Delsarte–Yudin bounds for 29 pure states on ℂP² with the logarithmic repulsion −ln r

N = 29 pure states of a system with 3 levels act as classical particles. Unit vectors x and y have the distance r = √(1 − |⟨x,y⟩|²). The energy E sums −ln r over all 406 pairs, and E₀ is its minimum.

Bounds are rounded outwards (lower ones down, upper ones up). Gaps come from the printed bounds, and shares of the gap are rounded so that they add up.

With t = |⟨x,y⟩|², a pair has f(t) = −½ ln(1 − t). The zonal polynomials of ℂP² are P₁ = (3t − 1)/2, P₂ = (10t² − 8t + 1)/3, P₃ = (35t³ − 45t² + 15t − 1)/4, P₄ = (126t⁴ − 224t³ + 126t² − 24t + 1)/5, … By the addition theorem, each structure factor S_k = 1 + (2/29) Σ_pairs P_k(t) is a sum of squares. For h = Σ c_k P_k,
E = 420.5 c₀ − 14.5 h(1) + Σ_pairs (f − h) + 14.5 Σ_(k≥1) c_k S_k,
so E₀ ≥ 420.5 c₀ − 14.5 h(1) if h ≤ f and c₁, c₂, … ≥ 0.

Where should h touch f? The uniform moments are ⟨t^j⟩ = 1/3, 1/6, 1/10, 1/15, … If S₁ to S_m vanished, a particle's 28 partners would have Σ t^j = 29⟨t^j⟩ − 1 = 26/3, 23/6, 19/10, 14/15, … up to j = m. Rule m, the Gauss or Radau quadrature for these sums, puts w partners at each root t of a polynomial. As f's derivatives are nonnegative, its Hermite interpolant there is an h ≤ f. Each has c_k ≥ 0, and proves E₀ ≥ 14.5 Σ w f. The last column is the rule's own 1 + Σ w P_(m+1)(t), which no real configuration can make negative. All entries are calculated from the unrounded t and w.
m | polynomial | t (w) | f(t) | lower bound | S_(m+1)
1 | 42t − 13 | 0.310 (28) | 0.1852 | 75.18 | −3.8
2 | t(52t − 23) | 0 (8.41), 0.442 (19.59) | 0, 0.2920 | 82.95 | −1.8
3 | 200t² − 124t + 11 | 0.107 (14.03), 0.513 (13.97) | 0.05673, 0.3595 | 84.345 | 0.85
At m = 4, the rule has a root outside (0, 1). Rule 3 has S₅ = 2.9, S₆ = −0.13, S₇ = 0.55, S₈ = 1.6, S₉ = 0.99.

For an explicit h of degree 3, round the nodes to 0.1, 0.1, 0.5, 0.5 (doubled where h is tangent). Calculated unrounded and shown to 6 decimals, f's divided differences are
order 0: 0.05268, 0.05268, 0.346574, 0.346574
order 1: 0.555556, 0.734733, 1
order 2: 0.447944, 0.663167
order 3: 0.538056
h = 0.05268 + 0.555556(t − 0.1) + 0.447944(t − 0.1)² + 0.538056(t − 0.1)²(t − 0.5)
= −0.001086 + 0.525153t + 0.071306t² + 0.538056t³
= 0.239655 + 0.603354 P₁ + 0.228927 P₂ + 0.061492 P₃.
Here f − h = (t − 0.1)²(t − 0.5)² f⁽⁴⁾(ξ)/24 ≥ 0, h(1) = 1.133428 and E₀ ≥ 84.34.

Rule 3 violates S₆ ≥ 0. Linear programs go further, with h ≤ f proved in interval arithmetic.
degree | k > 3 held at S_k ≈ 0 | nearest shells t (w) with w ≥ 0.01, uncertified | lower bound | next S_k ≤ −0.002 (k ≤ 16) | seconds
6 | 6 | 0 (0.35), 0.112 (13.77), 0.514 (13.87) | 84.352 | – | 0.06

The best of 1000 numerical descents has, numerically, 29 inequivalent sites, with t from 0.005 to 0.621. Its verified energy gives 84.352 ≤ E₀ ≤ 84.497. Random positions average 101.50, so the correlation energy (the amount that the upper bound saves) is 17.00. Relative to the correlation energy, the gap is 55% at degree 1, 9.1% at 2, 0.89% at 3 and 0.85% at 6.

Of the remaining gap of 0.145, Σ (f − h) supplies 65.3% (all shares are uncertified, and from unrounded values). Here the trial's pairs are assigned to the relaxed optimum's nearest shell in t:
r | partners, relaxed | partners, trial | share of gap
0.697 | 13.9 | 13.38 | 44.8%
0.942 | 13.8 | 12.07 | 18.6%
1.000 | 0.35 | 2.55 | 1.9%
The S_k supply 34.7%. Forbidding P_k at degree 6 adds the last column to the relative gap. A 0 means zero within the solvers' tolerance.
k | c_k | relaxed S_k | trial S_k | share of gap | loss
1 | 0.603 | 0 | 4.9×10⁻⁵ | 0.3% | 403%
2 | 0.230 | 0 | 0.0015 | 3.5% | 46%
3 | 0.0608 | 0 | 0.017 | 10.6% | 7.9%
4 | 0 | 0.88 | 1.2 | 0% | 0
5 | 0 | 2.8 | 2.1 | 0% | 0
6 | 0.00394 | 0 | 0.51 | 20.3% | 0.044%

No slack term can exceed the gap, so a ground state has every r ≥ 0.36 (by interval bounds on the last f − h; the trial's least is 0.615) and S₁ ≤ 0.145/(14.5c₁) ≤ 0.017.